C⁵⁺ beside a point charge of −1 at a separation of 2, lowest π state: a lower bound from the local energy, built term by term

An electron moves around two fixed point charges on the z axis: A, of charge 6, at z = −1, and B, of charge −1, at z = 1. Its distances are a from A and b from B. E is the lowest level with angular momentum 1 about the z axis. In atomic units, without the constant Coulomb energy between A and B,
  H = −∇²/2 + V, with V = 1/b − 6/a.
A large variational calculation gives E ≈ −4.02366 (computed), and the continuum for this symmetry starts at 0. The task is to prove a lower bound without a basis set.

The configurations are |a − b| ≤ 2 ≤ a + b. Let c = (a² + b² − 4)/(2ab), the cosine of the angle between the directions to A and B. The lowest state is unique and has no nodes beyond those that its symmetry forces, so it is χ times a function of a and b, where χ = x + iy. As ∇²χ = 0, ∇²(χf) = χΔf, where Δf = ∇²f + 2∇χ·∇f/χ. Then
  |∇a|² = 1, |∇b|² = 1, ∇a·∇b = c, Δa = 4/a, Δb = 4/b.

The local energy of φ = χ exp(−S) is
  W = Hφ/φ = V + ΔS/2 − |∇S|²/2.
For any state ψ of this form, integration by parts gives ⟨ψ|H − W|ψ⟩ = ∫|∇ψ − ψ∇φ/φ|²/2 ≥ 0, so E ≥ inf W (Barta's inequality). Here S must be finite inside the region. It may have cusps, but no kink across a surface, which would add a delta function to W. W is concave in the coefficients of S, so optimizing them is a convex problem with one constraint for each configuration, and only a few constraints are active. Adding a multiple of f to S changes W at the rate Δf/2 − ∇S·∇f. It can raise the best bound by at most its coefficient times the sum of these rates, weighted by the active constraints' Lagrange multipliers. Limits are for ε → 0⁺. Where W diverges, the constraint is that its leading coefficient is not negative, and the rates are those of that coefficient. The rates use the printed coefficients. Multipliers and optimized values are only computed. The multipliers add up to 1, apart from those where W diverges, and negligible ones are left out. “Proved” means that W ≥ the bound, with its denominators cleared, was verified rigorously for all configurations by Bernstein subdivision. Proved bounds are rounded down, and the gaps and their percentages come from the bounds and E as printed.

Start with S = αa + βb, for which
  W = 2(α − 3)/a + (2β + 1)/b − α²/2 − β²/2 − αβc.
With β = −0.09 and α = 3.01, E ≥ −4.27 is proved, which leaves a gap of 0.25 to the computed E.
At the optimum, the active constraints are:
  (1) a = 1/ε + 2, b = 1/ε (far away, on the axis, on the side of B): W → −α²/2 − αβ − β²/2, multiplier 0.6
  (2) a = 0.27, b = 1.73 (between A and B, on the side of A): multiplier 0.4
Constraint (2) lies on a = 1 + 0.5ℓ, b = 1 − 0.5ℓ for some ℓ, where
  W = −(α − β)²/2 + 4(α − 3)/(2 + ℓ) + 2(2β + 1)/(2 − ℓ).

Each new term comes from a scan of simple ones, with constants sized from the variational wave function. Every candidate in turn is added, with all the coefficients roughly optimized, and one is picked by how much of the gap it closes, with a penalty for a long Δf. The other candidates shown are sampled afterwards, favouring those that gain, but leaving out any that beat it or nearly tie. Pairs of the candidates shown are tried too, though some may be skipped. A pair is kept only if it looks clearly better than those tried that include the term picked and have no tiny coefficient. The search also tries dropping a term that it added earlier, or changing any constant in it. These tries are reported only when they are adopted.

Round 1. About 40 candidates are tried for a term γf, including these:
  f = a/(2 + b), Δf = 4/(a(2 + b)) − 4a/(b(2 + b)²) − 2c/(2 + b)² + 2a/(2 + b)³.
  f = ln(0.5 + (a − b)²), Δf = 8(a − b)/(a(0.5 + (a − b)²)) − 8(a − b)/(b(0.5 + (a − b)²)) + 4(1 − c)/(0.5 + (a − b)²) + 8(a − b)²(c − 1)/(0.5 + (a − b)²)².
  f = a²/(3 + a), Δf = 10/(3 + a) − 8a/(3 + a)² + 2a²/(3 + a)³.
  f = a²/(1 + a), Δf = 10/(1 + a) − 8a/(1 + a)² + 2a²/(1 + a)³.
  f = ln(a + b), Δf = 4/(a(a + b)) + 4/(b(a + b)) − 2(1 + c)/(a + b)².
  f = b²/(5 + b²), Δf = 10(25 + b²)/(5 + b²)³.
With all the coefficients optimized again:
  f | rates at (1), (2) | weighted sum | best γ | bound
  a/(2 + b) | 0, 1.1 | 0.44 | 0.50 | −4.032
  ln(0.5 + (a − b)²) | 0, −1.0 | −0.4 | −0.034 | −4.248
  a²/(3 + a) | −2.9, 0.94 | −1.4 | −0.15 | −4.070
  a²/(1 + a) | −2.9, 2.1 | −0.9 | −0.26 | −4.089
  ln(a + b) | 0, 4.3 | 1.7 | 0.14 | −4.052
  b²/(5 + b²) | 0, 1.1 | 0.44 | 0.54 | −4.068
Keep a/(2 + b), so that S = αa + βb + γa/(2 + b).
With γ = 0.51, β = −0.038 and α = 2.876, E ≥ −4.0322 is proved, which leaves a gap of 0.0085.
At the optimum, the active constraints are:
  (1) a = 0.66, b = 2.11 (on the side of A): multiplier 0.98
  (2) a = 1/ε, b = 1/ε + 2 (far away, on the axis, on the side of A): W → −α²/2 − αβ − β²/2, multiplier 0.02

Round 2. About 35 candidates are tried for a term δf, including these:
  f = a²/(3 + a).
  f = ln(3 − a + b), Δf = −4/(a(3 − a + b)) + 4/(b(3 − a + b)) + 2(c − 1)/(3 − a + b)².
  f = (a − b)³, Δf = −12a²/b + 48a + 12b²/a − 48b − 12ac + 12bc.
One more from the sample is left out, because its weighted sum of rates is unreliable.
With all the coefficients optimized again:
  f | rates at (1), (2) | weighted sum | best δ | bound
  a²/(3 + a) | 0.20, −2.8 | 0.14 | 0.019 | −4.0296
  ln(3 − a + b) | −0.034, 0 | −0.033 | −0.12 | −4.0282
  (a − b)³ | −5.9, 0 | −5.8 | −0.00047 | −4.0294
Keep ln(3 − a + b), so that S = αa + βb + γa/(2 + b) + δ ln(3 − a + b).
With δ = −0.12, γ = 0.5, β = −0.0136 and α = 2.852, E ≥ −4.0283 is proved, which leaves a gap of 0.0046.
At the optimum, the active constraints are:
  (1) a = 0.71, b = 2.44 (on the side of A): multiplier 0.776
  (2) a = 0.55, b = 1.45 (between A and B, on the side of A): multiplier 0.22
  (3) a = 1/ε + 2, b = 1/ε (far away, on the axis, on the side of B): W → −α²/2 − αβ − β²/2, multiplier 0.004

Round 3. About 30 candidates are tried for a term ηf, including these:
  f = ln(5 + b), Δf = 4/(b(5 + b)) − 1/(5 + b)².
  f = ln(a + b).
  f = ln(1 + b), Δf = 4/(b(1 + b)) − 1/(1 + b)².
  f = b²/(2 + b²), Δf = 4(10 + b²)/(2 + b²)³.
With all the coefficients optimized again:
  f | rates at (1), (2), (3) | weighted sum | best η | bound
  ln(5 + b) | −0.176, 0.682, 0 | 0.013 | 0.24 | −4.0263
  ln(a + b) | −0.61, 2.5, 0 | 0.077 | 0.012 | −4.0279
  ln(1 + b) | −0.40, 1.7, 0 | 0.064 | 0.045 | −4.0261
  b²/(2 + b²) | −0.26, 1.4, 0 | 0.11 | 0.025 | −4.0270
Keep ln(1 + b), so that S = αa + βb + γa/(2 + b) + δ ln(3 − a + b) + η ln(1 + b).
With η = 0.045, δ = −0.236, γ = 0.44, β = −0.0055 and α = 2.8428, E ≥ −4.0262 is proved, which leaves a gap of 0.0025.
At the optimum, the active constraints are:
  (1) a = 0.83, b = 2.18 (on the side of A): multiplier 0.93
  (2) a = 0.85, b = 1.15 (between A and B, on the side of A): multiplier 0.05
  (3) a = 1/ε, b = 1/ε + 2 (far away, on the axis, on the side of A): W → −α²/2 − αβ − β²/2, multiplier 0.02
  (4) a = ε, b = 2 + ε (at A): εW → 2α + γ/2 − 2δ/5 − 6, multiplier 0.31

Round 4. About 18 candidates are tried for a term ζf, including these:
  f = ln(2 + a² + b²), Δf = 4(14 + 3a² + 3b²)/(2 + a² + b²)².
  f = (a − b)²/(0.5 + (a − b)²), Δf = 4(4 − 29a² + 58ab − 29b² − 2a⁴ + 8a³b − 12a²b² + 8ab³ − 2b⁴)/(ab(1 + 2a² − 4ab + 2b²)³).
  f = ab/(a + b), Δf = −4(2ab − a⁴ − a³b − ab³ − b⁴)/(ab(a + b)³).
  f = (a − b)²/(5 + (a − b)²), Δf = 10(20 − 37a² + 74ab − 37b² − a⁴ + 4a³b − 6a²b² + 4ab³ − b⁴)/(ab(5 + a² − 2ab + b²)³).
With all the coefficients optimized again:
  f | rates at (1), (2), (3), (4) | weighted sum | best ζ | bound
  ln(2 + a² + b²) | −0.23, 2.9, 0, 0 | −0.069 | −0.012 | −4.02583
  (a − b)²/(0.5 + (a − b)²) | −0.15, 7.1, 0, −0.20 | 0.15 | 0.00028 | −4.02605
  ab/(a + b) | −0.46, 0.12, −1.4, 2 | 0.17 | 0.017 | −4.02433
  (a − b)²/(5 + (a − b)²) | 0.0939, 1.38, 0, −0.494 | 0.0032 | no gain (meaning under about 1% of what is left to gain)
Keep ab/(a + b), so that S = αa + βb + γa/(2 + b) + δ ln(3 − a + b) + η ln(1 + b) + ζab/(a + b).
With ζ = 0.017, η = 0.12, δ = −0.445, γ = 0.312, β = 0.01103 and α = 2.8169, E ≥ −4.02435 is proved, which leaves a gap of 0.00069.

In all, S = 2.8169a + 0.01103b + 0.312a/(2 + b) − 0.445 ln(3 − a + b) + 0.12 ln(1 + b) + 0.017ab/(a + b)
gives E ≥ −4.02435. The gap is 0.28% of the first one, and 0.017% of the binding energy. Optimized, all the terms give −4.02433, and leaving out one that was added earlier would give:
  without a/(2 + b): −4.048
  without ln(3 − a + b): −4.0287
  without ln(1 + b): −4.0275